Rydberg blockade on a 10-site fragment of the face-centred cubic lattice, at detuning Δ = 0

Among 10 atoms, the blockaded pairs are 1–3, 1–4, 2–3, 2–5, 3–4, 3–5, 3–6, 6–7, 7–8, 7–9, 7–10, 8–9, 8–10. No such pair may be doubly excited. In units of half the Rabi frequency, H = −Σ σˣᵢ − Δk on the allowed configurations, where k counts excited atoms and Δ = 0. Bound the lowest energy E₀.

Bounds, including those on Hψ/ψ, ⟨k⟩ and the cliques' levels, are rounded outwards (lower ones down, upper ones up). Widths come from the printed bounds.

Keeping the blockade only inside the cliques {1,3,4}, {2,5}, {6}, {7,8,10}, {9} enlarges the space, which can only lower the energy. Each clique is then a superatom whose drive grows as √size, with lowest level −√3 > −1.733, −√2 > −1.415 and −√1 = −1, so E₀ ≥ −2×1.733 − 1.415 − 2×1 = −6.881.

Off-diagonal elements are ≤ 0, so E₀ ≥ min Hψ/ψ for any ψ > 0 (Barta). The N(k) configurations with k excitations leave at most F(k) atoms free to be excited. Take ψ = 0.71ᵏ. Then Hψ/ψ (last column) is lowest for an excited set that leaves the most free:
k | N | such a set | its free atoms | F | −k/0.71 − 0.71F ≥
0 | 1 | {} | {1…10} | 10 | −7.1
1 | 10 | {1} | {2,5…10} | 7 | −6.38
2 | 32 | {9,10} | {1…6} | 6 | −7.08
3 | 38 | {6,9,10} | {1,2,4,5} | 4 | −7.07
4 | 20 | {1,6,9,10} | {2,5} | 2 | −7.06
5 | 4 | {1,2,6,9,10} | {} | 0 | −7.05
So this ψ gives E₀ ≥ −7.10. From above, ψ = 0.7ᵏ weights the rows by N×0.49ᵏ ≈ 1, 4.90, 7.68, 4.47, 1.15, 0.113. The unrounded weights give ⟨k⟩ ≥ 2.011, so E₀ ≤ −(2/0.7)⟨k⟩ ≤ −5.74.

Now let ψ be any function of k. Barta gives E₀ ≥ −6.97 if every ratio r(k) = ψ(k+1)/ψ(k) has F(k)r(k) ≤ 6.97 − k/r(k−1). Rounding each down:
  r(0) = 6.97/10 → 0.697
  r(1) = (6.97 − 1/0.697)/7 → 0.79
  r(2) = (6.97 − 2/0.79)/6 → 0.739
  r(3) = (6.97 − 3/0.739)/4 → 0.727
  r(4) = (6.97 − 4/0.727)/2 → 0.733
and finally 6.97 − 5/0.733 ≈ 0.15 ≥ 0. This is a tridiagonal eigenproblem with squared off-diagonals (k+1)F(k) = 10, 14, 18, 16, 10. Rayleigh's upper bound replaces F(k) by its mean (k+1)N(k+1)/N(k), giving 10, 2²×32/10 ≈ 12.8, 3²×38/32 ≈ 10.7, 4²×20/38 ≈ 8.42, 5²×4/20 ≈ 5.00.

Or each excited atom brings its own factor:
atoms | neighbours | factor | true occupation ≈
1, 2, 4, 5 | 1: {3,4} | 0.67 | 0.24
6 | 6: {3,7} | 0.95 | 0.44
9, 10 | 9: {7,8} | 0.85 | 0.37
8 | 8: {7,9,10} | 0.42 | 0.07
7 | 7: {6,8,9,10} | 0.31 | 0.02
3 | 3: {1,2,4,5,6} | 0.31 | 0.01
Of the 105 configurations, none is worse than the first of these three:
  {3,7} excited, none free: −2/0.31 ≥ −6.452
  {1,2,6,8} excited, none free: −2/0.67 − 1/0.95 − 1/0.42 ≥ −6.419
  {1,2,6,9,10} excited, none free: −2/0.67 − 1/0.95 − 2/0.85 ≥ −6.391
So E₀ ≥ −6.452, against −7.10 with one factor.

Barta's and Rayleigh's bounds, each optimized separately, with parameters counted after symmetry and widths relative to the 6.0553 that driving provably gains:
  ψ(k), from the two tridiagonal eigenvalues (5 parameters): [−6.9615, −5.7829], 19%
  a factor per excited atom (6 parameters): [−6.3858, −6.0480], 5.6%
  × a function of k (10 parameters): [−6.2572, −6.0504], 3.4%
  × a factor per free atom (14 parameters): [−6.0745, −6.0552], 0.32%
  × second-neighbour pair factors (18 parameters): [−6.0575, −6.0553], 0.036%
  eigenvector (all 105 configurations): [−6.0554, −6.0553]

Elsewhere ψ(k) gives [−2.18, −2.11] at Δ = −4, [−13.65, −12.15] at Δ = 2 and [−100.50, −100.24] at Δ = 20. For large Δ the ends approach −5Δ − 10/Δ and −5Δ − 5.00/Δ.